A conformal image of the disc, of degree 13 and with twofold symmetry

The region is the image of |z| < 1 under f = z + z³/3 + z⁵/5 + z⁷/21 + z⁹/27 + z¹¹/33 + z¹³/39. Bound the lowest eigenvalue λ of the continuum −∇² with a hard wall.

Bounds are rounded outwards (lower ones down, upper ones up). Gaps and percentages come from the printed bounds.

Here f′ = 1 + z² + z⁴ + z⁶/3 + z⁸/3 + z¹⁰/3 + z¹²/3. As (1 − z²)f′ = 1 − 2z⁶/3 − z¹⁴/3 has a positive real part, f is close-to-convex and so one-to-one (Kaplan). Pulled back to the disc, with z = r exp(iθ), the problem is −∇²ψ = λ|f′|²ψ. The area is π(1 + 1/3 + 1/5 + 1/63 + 1/81 + 1/99 + 1/117) ≤ 1.58021π, so with j = 2.4048255…, Faber–Krahn gives λ ≥ j²/1.58021 ≥ 3.659. The trial state 1 − r² gives λ ≤ 1/(1/6 + 1/60 + 1/210 + 1/4536 + 1/8910 + 1/15444 + 1/24570) ≤ 5.305. The torsion function solves −∇²w₁ = |f′|² term by term:

source | term of w₁ | ∫source×w₁/π
1 | (1 − r²)/4 | 0.15533
r⁴ | (1 − r⁶)/36 | 0.02787
r⁸ | (1 − r¹⁰)/100 | 0.01158
r¹²/9 | (1 − r¹⁴)/1764 | 0.00071
r¹⁶/9 | (1 − r¹⁸)/2916 | 0.00045
r²⁰/9 | (1 − r²²)/4356 | 0.00031
r²⁴/9 | (1 − r²⁶)/6084 | 0.00023
2r² × cos 2θ | (r² − r⁴)/6 × cos 2θ | 0.02088
2r⁶ × cos 2θ | (r² − r⁸)/30 × cos 2θ | 0.00876
2r¹⁰/3 × cos 2θ | (r² − r¹²)/210 × cos 2θ | 0.00161
2r¹⁴/9 × cos 2θ | (r² − r¹⁶)/1134 × cos 2θ | 0.00034
2r¹⁸/9 × cos 2θ | (r² − r²⁰)/1782 × cos 2θ | 0.00024
2r²²/9 × cos 2θ | (r² − r²⁴)/2574 × cos 2θ | 0.00017
2r⁴ × cos 4θ | (r⁴ − r⁶)/10 × cos 4θ | 0.00444
2r⁸/3 × cos 4θ | (r⁴ − r¹⁰)/126 × cos 4θ | 0.00081
2r¹²/3 × cos 4θ | (r⁴ − r¹⁴)/270 × cos 4θ | 0.00051
2r¹⁶/9 × cos 4θ | (r⁴ − r¹⁸)/1386 × cos 4θ | 0.00012
2r²⁰/9 × cos 4θ | (r⁴ − r²²)/2106 × cos 4θ | 0.00009
2r⁶/3 × cos 6θ | (r⁶ − r⁸)/42 × cos 6θ | 0.00030
2r¹⁰/3 × cos 6θ | (r⁶ − r¹²)/162 × cos 6θ | 0.00020
2r¹⁴/3 × cos 6θ | (r⁶ − r¹⁶)/330 × cos 6θ | 0.00014
2r¹⁸/9 × cos 6θ | (r⁶ − r²⁰)/1638 × cos 6θ | 0.00003
2r⁸/3 × cos 8θ | (r⁸ − r¹⁰)/54 × cos 8θ | 0.00015
2r¹²/3 × cos 8θ | (r⁸ − r¹⁴)/198 × cos 8θ | 0.00010
2r¹⁶/3 × cos 8θ | (r⁸ − r¹⁸)/390 × cos 8θ | 0.00008
2r¹⁰/3 × cos 10θ | (r¹⁰ − r¹²)/66 × cos 10θ | 0.00007
2r¹⁴/3 × cos 10θ | (r¹⁰ − r¹⁶)/234 × cos 10θ | 0.00005
2r¹²/3 × cos 12θ | (r¹² − r¹⁴)/78 × cos 12θ | 0.00002

The last column adds up to m₁ ≤ 0.23559. The disc with the same torsional rigidity πm₁ has a lower level (Kohler-Jobin), so λ ≥ j²/√(8m₁) ≥ 4.2125. Iterate −∇²wₙ₊₁ = |f′|²wₙ exactly, with mₙ = ∫|f′|²wₙ/π and m₀ = area/π. Then wₙ has the energy m₂ₙ₋₁/m₂ₙ, an upper bound, and the variance m₂ₙ₋₂/m₂ₙ − (m₂ₙ₋₁/m₂ₙ)². From below, Payne–Rayner's (∫ψ)² ≥ (4π/λ)∫ψ² gives λ²ⁿ⁺¹ ≥ 4/m₂ₙ, and Temple can use λ₂ ≥ 7.31, twice Faber–Krahn's bound (Krahn–Szegő).

n | m₂ₙ₋₁ | m₂ₙ | variance | Payne–Rayner | Temple | upper | Temple's gap/upper | time so far
1 | 0.235585 | 0.0465470 | 8.332 | 4.4128 | 1.355 | 5.062 | 73% | 9 ms
2 | 0.00951387 | 0.00195968 | 0.183 | 4.5917 | 4.780 | 4.855 | 1.5% | 70 ms
3 | 0.000404613 | 8.36085×10⁻⁵ | 0.0192 | 4.6616 | 4.8316 | 4.8394 | 0.16% | 0.2 s

The best mixtures of the first two, three and four iterates put λ in [4.798, 4.845], [4.8358, 4.8372] and [4.837042, 4.837047]. Against the last upper bound, Faber–Krahn is 24% too low, and Kohler-Jobin 13%.